Closed-form bounds for a C₁₁H₁₁ radical with one octagon in the Hubbard model

The molecule is C₁₁H₁₁, with the SMILES [CH2]C=CC1=CC=CC=CC=C1. Its 11 carbons, numbered in that order, have one π orbital each, and the 11 bonds are 1–2–…–11 and 4–11. The Hamiltonian is H = −t Σ hᵢⱼ + U Σ nᵢ↑nᵢ↓, where hᵢⱼ = Σσ (c†ᵢσ cⱼσ + h.c.) hops along a bond. Here t = 1 and U = 2, so energies are in units of t.

We bracket E₀, the lowest energy of this finite lattice model with 11 π electrons, from the bond graph and its spectrum. Working figures are rounded, while bounds come from interval arithmetic.

Bounds are rounded outwards (lower ones down, upper ones up), and working figures to the nearest. Gaps and percentages come from the printed bounds.

The graph is bipartite, with the six atoms 1, 3, 5, 7, 9 and 11 on one sublattice and five on the other, so by Lieb's theorem the ground state has spin 1/2. Its adjacency matrix A has one zero eigenvalue, and the others are ±x, where y = x² solves y⁵ − 11y⁴ + 43y³ − 72y² + 46y − 4 = 0. So x = 2.1301, 1.6880, 1.4142, 1.2292 and 0.3200. Dropping the repulsion gives E₀ ≥ −2Σx ≥ −13.563.

Langer and Mattis's bound splits H − 5.5 by spin, into two copies of Tσ + 0.5Σsᵢ(nᵢσ − ½), where Tσ is one spin's hopping and sᵢ = 2nᵢ,−σ − 1 = ±1 is conserved. With s the diagonal matrix of those signs, each is at least −½tr√(A² + 0.25 − 0.5(As + sA)). Changing sign on one sublattice reverses only the last term, so by concavity it can be dropped:
E₀ ≥ 5.5 − tr√(A² + 0.25) ≈ 5.5 − 2(2.1880 + 1.7605 + 1.5000 + 1.3270 + 0.5936) − 0.5 = −9.7382, and the certified bound is E₀ ≥ −9.739.

Counting closed walks avoids the eigenvalues. From tr A² = 22, Jensen's inequality gives E₀ ≥ 5.5 − 11√(2 + 0.25) ≥ −11.000. The graph has 11 bonds, 12 two-bond paths, 13 three-bond paths and one three-armed star, so tr A⁴ = 2×11 + 4×12 = 70 and tr A⁶ = 2×11 + 12×12 + 6×13 + 12×1 = 256. The Gauss rule with these moments of y = x² has nodes at the roots of 143y² − 638y + 366, 0.6761 and 3.7854, with weights 6.3164 and 4.6836. It can only overestimate √(y + 0.25), whose fourth derivative is negative, so E₀ ≥ −9.988, which recovers 80% of the 1.261 that Jensen lost.

For upper bounds, let the two spins fill the negative levels of −A with opposite staggered potentials ±Δ. At Δ = 0.4, with ω = √(x² + Δ²), each eigenvalue ±x contributes −x²/ω to the hopping energy and Δ/ω to the total staggered moment.

x | eigenvalues | ω | x²/ω | Δ/ω
2.1301 | 2 | 2.1673 | 2.0935 | 0.1846
1.6880 | 2 | 1.7347 | 1.6426 | 0.2306
1.4142 | 2 | 1.4697 | 1.3608 | 0.2722
1.2292 | 2 | 1.2926 | 1.1689 | 0.3095
0.3200 | 2 | 0.5122 | 0.1999 | 0.7809
0.0000 | 1 | 0.4000 | 0.0000 | 1.0000

The hopping energy is −12.9314, and the moment per atom is m = 0.41415. Each atom's double occupancy is (1 − mᵢ²)/4, and uneven moments only lower the total, so this spin-density wave's repulsion is at most 5.5(1 − m²) ≈ 4.5566, and E₀ ≤ −8.374. A self-consistent unrestricted determinant reaches −8.399, with |n↑ − n↓| = 0.56 (1), 0.48 (5, 11), 0.45 (7, 9), 0.43 (3), 0.42 (8), 0.40 (6, 10), 0.32 (2) and 0.31 (4) on the atoms in brackets.

A product of singlets puts the two-electron ground state on 2–3, 4–11, 5–6, 7–8 and 9–10 (1 − √5 = −1.2361 each), and leaves one electron on atom 1. The other six bonds average to zero, so E₀ ≤ −6.180.

With the unrestricted determinant, −9.739 ≤ E₀ ≤ −8.399, a gap of 16% of that state's binding energy from separate atoms. The ground state is also a trial state at any other U′, with energy E₀ + (U′ − 2)D, where D = Σ⟨nᵢ↑nᵢ↓⟩. Langer and Mattis's bound is −13.563 at U′ = 0 and −5.797 at U′ = 6, so (−5.797 + 8.399)/4 ≤ D ≤ (−8.399 + 13.563)/2. The mean double occupancy D/11 therefore lies between 0.059 and 0.235.